Rydberg blockade on a 12-site fragment of the face-centred cubic lattice, at detuning Δ = −1

Among 12 atoms, the blockaded pairs are 1–2, 1–4, 1–5, 2–3, 2–4, 2–5, 3–5, 4–5, 5–7, 6–7, 6–8, 8–9, 8–10, 8–11, 8–12, 9–11, 9–12, 10–11, 11–12. No such pair may be doubly excited. In units of half the Rabi frequency, H = −Σ σˣᵢ − Δk on the allowed configurations, where k counts excited atoms and Δ = −1. Bound the lowest energy E₀.

Bounds, including those on Hψ/ψ, ⟨k⟩ and the cliques' levels, are rounded outwards (lower ones down, upper ones up). Widths come from the printed bounds.

Keeping the blockade only inside the cliques {1,2,4,5}, {3}, {6,7}, {8,9,11,12}, {10} enlarges the space, which can only lower the energy. Each clique is then a superatom whose drive grows as √size, with lowest level −(−1 + √(1 + 4×4))/2 > −1.562, −(−1 + √(1 + 4×2))/2 = −1 and −(−1 + √(1 + 4×1))/2 > −0.619, so E₀ ≥ −2×1.562 − 1 − 2×0.619 = −5.362.

Off-diagonal elements are ≤ 0, so E₀ ≥ min Hψ/ψ for any ψ > 0 (Barta). The N(k) configurations with k excitations leave at most F(k) atoms free to be excited. Take ψ = 0.47ᵏ. Then Hψ/ψ (last column) is lowest for an excited set that leaves the most free:
k | N | such a set | its free atoms | F | −k/0.47 + k − 0.47F ≥
0 | 1 | {} | {1…12} | 12 | −5.64
1 | 12 | {3} | {1,4,6…12} | 9 | −5.36
2 | 47 | {1,3} | {6…12} | 7 | −5.55
3 | 68 | {1,3,7} | {8…12} | 5 | −5.74
4 | 40 | {1,3,6,10} | {9,12} | 2 | −5.46
5 | 8 | {1,3,6,9,10} | {} | 0 | −5.64
So this ψ gives E₀ ≥ −5.74. From above, ψ = 0.4ᵏ weights the rows by N×0.16ᵏ ≈ 1, 1.92, 1.20, 0.279, 0.0262, 0.000839. The unrounded weights give ⟨k⟩ ≥ 1.190, so E₀ ≤ −(−1 + 2/0.4)⟨k⟩ ≤ −4.76.

Now let ψ be any function of k. Barta gives E₀ ≥ −5.53 if every ratio r(k) = ψ(k+1)/ψ(k) has F(k)r(k) ≤ 5.53 + k − k/r(k−1). Rounding each down:
  r(0) = 5.53/12 → 0.46
  r(1) = (5.53 + 1 − 1/0.46)/9 → 0.484
  r(2) = (5.53 + 2 − 2/0.484)/7 → 0.485
  r(3) = (5.53 + 3 − 3/0.485)/5 → 0.468
  r(4) = (5.53 + 4 − 4/0.468)/2 → 0.491
and finally 5.53 + 5 − 5/0.491 ≈ 0.35 ≥ 0. This is a tridiagonal eigenproblem with squared off-diagonals (k+1)F(k) = 12, 18, 21, 20, 10. Rayleigh's upper bound replaces F(k) by its mean (k+1)N(k+1)/N(k), giving 12, 2²×47/12 ≈ 15.7, 3²×68/47 ≈ 13.0, 4²×40/68 ≈ 9.41, 5²×8/40 ≈ 5.00.

Or each excited atom brings its own factor:
atoms | neighbours | factor | true occupation ≈
3, 10 | 3: {2,5} | 0.59 | 0.19
6, 7 | 6: {7,8} | 0.5 | 0.15
1, 4, 9, 12 | 1: {2,4,5} | 0.42 | 0.12
2, 11 | 2: {1,3,4,5} | 0.32 | 0.06
5, 8 | 5: {1,2,3,4,7} | 0.32 | 0.04
Of the 176 configurations, none is worse than the first of these three:
  {2,7,8} excited, none free: 3 − 2/0.32 − 1/0.5 ≥ −5.250
  {2,11} excited, {6,7} free: 2 − 2/0.32 − 2×0.5 ≥ −5.250
  {2,6,11} excited, none free: 3 − 2/0.32 − 1/0.5 ≥ −5.250
So E₀ ≥ −5.250, against −5.74 with one factor.

Barta's and Rayleigh's bounds, each optimized separately, with parameters counted after symmetry and widths relative to the 4.8684 that driving provably gains:
  ψ(k), from the two tridiagonal eigenvalues (5 parameters): [−5.5254, −4.7722], 15%
  a factor per excited atom (5 parameters): [−5.1573, −4.8632], 6.0%
  × a function of k (9 parameters): [−5.0803, −4.8647], 4.4%
  × a factor per free atom (12 parameters): [−4.8857, −4.8683], 0.36%
  × second-neighbour pair factors (15 parameters): [−4.8749, −4.8683], 0.14%
  eigenvector (all 176 configurations): [−4.8685, −4.8684]

Eigenvectors also give E₀ ≥ −4.5444 at Δ = −1.25 and −5.2314 at −0.75. By concavity in Δ, the ground state's ⟨k⟩ lies between 4(4.8684 − 4.5444) = 1.296 and 4(5.2314 − 4.8684) = 1.452.